Temple and Schur bounds for Ni₅ as an open chain of 5

All 5 sites are Ni²⁺ (s = 1). H = Σ J Sᵢ·Sⱼ over 4 bonds (model values, cm⁻¹):
J = 12 on 1–2
J = 10 on 3–4
J = 9 on 4–5
J = −4 on 2–3
Bound E(S), the lowest energy of total spin S, and find the ground state's spin.

Bounds are rounded outwards (lower ones down, upper ones up), and the squared elements w and the terms of Schur's sum are rounded up. Errors and differences come from the printed numbers.

With S(…) summing spins, H is H₀ = 12 S₁·S₂ + 9 S(3,5)·S₄ plus V = −4 S₂·S₃ + S₃·S₄. If S(1,2), S(3,5) and S(3,4,5) have spins a, b and c, H₀ has Kambe's levels ε = 6 a(a+1) − 4.5 b(b+1) + 4.5 c(c+1) − 33. Piece by piece,
  −4 S₂·S₃ ≥ −4×1×1 = −4
  S₃·S₄ ≥ −1×(1 + 1) = −2
So V ≥ −4 − 2 = −6.

By Weyl, a sector's nth level is at least its nth ε − 6; ρ is this bound for n = 2. Its first Kambe state has ⟨H⟩ = η ≥ E, where each bond of V adds J × projection factors × the dot product of the groups it joins. V's squared elements w to other states follow from 6j symbols, and only nonzero ones are listed. Temple gives E ≥ η − Σw/(ρ − η) if η < ρ. The Schur complement gives E ≥ L if L < ρ and Σ w/(ε − 6 − L) ≤ η − L.

S = 1, 15 multiplets: (a, b, c) = (0, 2, 1) at ε = −51, (1, 2, 1) at −39, (0, 1, 1) at −33, (1, 1, 0) at −30, …
  η = −51 + 0 + 1×(1/2)×(−3) = −52.5, and ρ = −45.
  To (1, 2, 1) at −39: w = 4²×3/4 = 12
  To (0, 1, 1) at −33: w < 0.4167
  To (1, 1, 0) at −30: w = 4²×5/27 < 2.963
  To (1, 1, 1) at −21: w = 4²×5/36 < 2.223
  To (1, 2, 2) at −21: w = 4²×1/4 = 4
  To (1, 1, 2) at −3: w = 4²×1/108 < 0.1482
  Temple: E ≥ −52.5 − 21.7509/7.5 ≥ −55.41.
  Schur: L = −54.23 works, as 12/9.23 + 0.4167/15.23 + 2.963/18.23 + 2.223/27.23 + 4/27.23 + 0.1482/45.23 ≤ 1.301 + 0.028 + 0.163 + 0.082 + 0.147 + 0.004 = 1.725 ≤ 1.73.

S = 0, 6 multiplets: (a, b, c) = (0, 1, 0) at ε = −42, (1, 2, 1) at −39, (1, 1, 1) at −21, (1, 0, 1) at −12, …
  η = −42 + 0 + 1×(1/2)×(−2) = −43, and ρ = −45.
  To (1, 2, 1) at −39: w = 4²×5/9 < 8.889
  To (1, 1, 1) at −21: w = 4²×1/3 < 5.334
  To (1, 0, 1) at −12: w = 4²×4/9 < 7.112
  Temple fails, as η ≥ ρ.
  Schur: L = −47.33 works, as 8.889/2.33 + 5.334/20.33 + 7.112/29.33 ≤ 3.816 + 0.263 + 0.243 = 4.322 ≤ 4.33.

S = 2, 15 multiplets: (a, b, c) = (1, 2, 1) at ε = −39, (0, 2, 2) at −33, (1, 1, 1) at −21, (1, 2, 2) at −21, …
  η = −39 − 4×(1/2)×(3/4) + 1×(1/2)×(−3) = −42, and ρ = −39.
  To (0, 2, 2) at −33: w = 4²×3/20 = 2.4
  To (1, 2, 2) at −21: w = 4²×27/320 = 1.35
  To (0, 1, 2) at −15: w = 4²×1/180 < 0.088889
  To (2, 2, 1) at −15: w = 4²×27/64 = 6.75
  To (2, 1, 0) at −6: w = 4²×5/36 < 2.2223
  To (1, 1, 2) at −3: w = 4²×1/320 = 0.05
  To (2, 1, 1) at 3: w = 4²×5/64 = 1.25
  To (2, 2, 2) at 3: w = 4²×21/320 = 1.05
  To (2, 1, 2) at 21: w = 4²×7/2880 < 0.038889
  Temple: E ≥ −42 − 15.200078/3 ≥ −47.07, worse than Weyl's −45.
  Schur: L = −43.11 works, as 2.4/4.11 + 1.35/16.11 + 0.088889/22.11 + 6.75/22.11 + 2.2223/31.11 + 0.05/34.11 + 1.25/40.11 + 1.05/40.11 + 0.038889/58.11 ≤ 0.584 + 0.0838 + 0.0041 + 0.3053 + 0.0715 + 0.0015 + 0.0312 + 0.0262 + 0.0007 = 1.1083 ≤ 1.11.

Diagonalization certifies −53.61014 ≤ E(1) ≤ −53.61013. Errors from that upper end, relative to η − E ≈ −52.5 + 53.61013 = 1.11013, with Schur and Ritz keeping the lowest Kambe states exactly:
  Weyl: ≥ −57 (305%)
  Temple: ≥ −55.41 (162%)
  1 state: ≥ −54.23 (56%), ≤ −52.5 (100%)
  2 states: ≥ −53.679 (6.2%), ≤ −53.33 (25%)
  3 states: ≥ −53.688 (7.0%), ≤ −53.34 (24%)
  5 states: ≥ −53.669 (5.3%), ≤ −53.42 (17%)
  9 states: ≥ −53.6114 (0.11%), ≤ −53.6043 (0.53%)
  14 states: ≥ −53.61015 (<0.01%), ≤ −53.61007 (<0.01%)
Schur's bound holds at every size, but need not rise with it.
Second-order perturbation theory, −52.5 − 12/12 − 0.4167/18 − 2.963/21 − 2.223/30 − 4/30 − 0.1482/48 ≈ −53.87, is too low by 23% of η − E.

For other spins Weyl gives E(3) ≥ −27 from (1, 2, 2), E(4) ≥ −3 from (2, 2, 2), E(5) ≥ 24 from (2, 2, 3). So S = 1 is lowest, by between −47.33 + 53.61013 = 6.28013 and −43 + 53.61014 = 10.61014 cm⁻¹.